A donor in a parabolic wire

The confinement has ω_x = 0.25 and ω_y = 0.5. In effective atomic units and without spin, H = ½p² + 0.03125x² + 0.125y² − 1/r. Enclose E, the lowest level with odd parity under x → −x, odd parity under y → −y and even parity under z → −z, in the 3D continuum.

Bounds, including intermediate ones, are rounded outwards (lower ones down, upper ones up). Gaps and percentages come from the printed numbers.

Expanded, H = H₀ − 1/r with H₀ = ½p² + 0.03125x² + 0.125y². Its normal modes have Ω = 0.25 along x, with one quantum of 0.25 for the odd parity; Ω = 0.5 along y, with one quantum of 0.5 for the odd parity, and motion along z is free. So its spectrum in the sector starts at E₀ = 1.125.

Dropping the harmonic terms leaves the Coulomb level n = 3, so E ≥ −1/18. Giving 0.14p² to the attraction puts its level n = 3 at −(1/18)/0.28. Then H₀ − 0.14p² starts at 1.125·√0.72 ≥ 0.9545. Together, E ≥ 0.7560. From above, the trial function r² e^(−λr) with nℓ, abs(m) = 3d, 2 has ⟨H⟩ = 0.5λ² − (1/3)λ + 0.9375/λ², and λ = 1.3 gives E ≤ 0.9665.

To prove E ≥ ε, show that H − ε has no negative eigenvalue. For a share t of the kinetic energy, write H − ε = [t(p² + λ²)/2 − 1/r] + W. The bracket is diagonal in the Sturmians, which are Coulomb functions with the common exponent λ and ⟨1/r⟩ = 1. Its entries are tλn − 1, with n = radial nodes + ℓ + 1, so only the first few are negative. If W ≥ 0, then W ≥ WP(PWP)⁻¹PW for any projector P (Aronszajn), and with P on a few Sturmians that leaves a finite matrix. For one function φ, with w = ⟨s, Wφ⟩ on each Sturmian s, the determinant changes sign, so that one negative eigenvalue is lifted, if ⟨φ, Wφ⟩ + Σw²/(tλn − 1) < 0. Sturmians left out of a table have w = 0.

Take t = 0.197, λ = 1.5 and ε = 0.786. Then H₀ − 0.0985p² starts at 1.125·√0.803 ≥ 1.0081. That is at least ε + tλ²/2 = 1.007625, so W ≥ 0. For the single Sturmian φ with nℓ, abs(m) = 3d, 2,
  Wφ = [3.6135/r − 1.911 + 0.03125x² + 0.125y²]φ.
The table has each operator's element between s and φ at λ = 1. By scaling, w is their sum with the weights −1.911/1.5 = −1.274, 0.03125/1.5³ ≈ 0.0092593 and 0.125/1.5³ ≈ 0.037037, plus 3.6135 for s = φ.
s (nℓ, abs(m)) | overlap | x² | y² | w | tλn − 1 | w²/(tλn − 1)
3d, 2 | 3 | 18 | 18 | 0.6248 | −0.1135 | −3.439
4d, 2 | −√6/2 | −9√6 | −9√6 | 0.5397 | 0.182 | 1.600
5d, 2 | 0 | 18√21/7 | 18√21/7 | 0.5455 | 0.4775 | 0.6232
5g, 4 | 0 | 15 | −15 | −0.4167 | 0.4775 | 0.3636
5g, 2 | 0 | −15√7/7 | −15√7/7 | −0.2625 | 0.4775 | 0.1443
6d, 2 | 0 | −9√14/14 | −9√14/14 | −0.1114 | 0.773 | 0.01605
6g, 4 | 0 | −3√10/2 | 3√10/2 | 0.1318 | 0.773 | 0.02247
6g, 2 | 0 | 3√70/14 | 3√70/14 | 0.08300 | 0.773 | 0.008912
The last column and ⟨φ, Wφ⟩ = 0.6248 add up to −0.036 < 0. That lifts the bracket's only negative entry, so E ≥ 0.786.

Now P takes all Sturmians with n ≤ N. The upper bound is Rayleigh–Ritz's in the same shells, with its own λ, and both are checked in interval arithmetic.
N | functions | λ | t | lower | upper | gap/binding | seconds, given λ
3 | 1 | 1.4 | 0.212 | 0.786 | 0.97 | 0.61 | 0.01
4 | 2 | 1.8 | 0.15 | 0.791 | 0.915 | 0.41 | 0.02
5 | 5 | 1.5 | 0.185 | 0.806 | 0.848 | 0.14 | 0.03
7 | 14 | 1.5 | 0.18 | 0.8136 | 0.8276 | 0.046 | 0.03
9 | 30 | 2 | 0.118 | 0.8201 | 0.8241 | 0.013 | 0.04
12 | 70 | 2 | 0.117 | 0.82217 | 0.82272 | 0.0018 | 0.1
16 | 168 | 2 | 0.117 | 0.822505 | 0.822544 | 1.3e-4 | 0.3
22 | 440 | 2 | 0.117 | 0.8225301 | 0.8225312 | 3.6e-6 | 2
The binding energy obeys 0.3024688 ≤ E₀ − E ≤ 0.3024699, and relative gaps use its lower end. The earlier lower bounds fall short of the best upper one by 290% (free atom), 22% (shared kinetic energy) and 12% (one-function projection).

Keeping only the lowest angular momenta, at N = 16 and the same λ, with t searched afresh:
max ℓ | its weight in ψ at N = 22 (uncertified) | lower | upper
2 | 0.8617 | 0.794 | 0.901
4 | 0.1188 | 0.8128 | 0.837
6 | 0.0163 | 0.8198 | 0.8255
8 | 0.0026 | 0.82176 | 0.82322
10 | 4.7e-4 | 0.82231 | 0.82271

The best Ritz function's moments (uncertified), with the first trial's in brackets, are ⟨1/r⟩ ≈ 0.355 (0.433), ⟨x²⟩ ≈ 4.86 (3.55), ⟨y²⟩ ≈ 2.78 (3.55) and ⟨z²⟩ ≈ 3.38 (1.18).

Varying a factor on the confining frequencies:
factor | E₀ | binding at least | at most
0.3 | 0.3375 | 0.18500 | 0.18503
0.7 | 0.7875 | 0.26107 | 0.26108
1 | 1.125 | 0.30246 | 0.30247
1.4 | 1.575 | 0.34766 | 0.34769

The sector's lowest level of H + gy² is concave in g, and its slope is the mean ⟨y²⟩. So the chords between lower bounds at ±g and E ≤ 0.8225312 enclose that mean.
g | lower at g | lower at −g | mean ≥ | ≤
0.009 | 0.8471859 | 0.7970472 | 2.739 | 2.832
0.0009 | 0.8250315 | 0.8200201 | 2.778 | 2.791
0.00009 | 0.8227806 | 0.8222791 | 2.771 | 2.802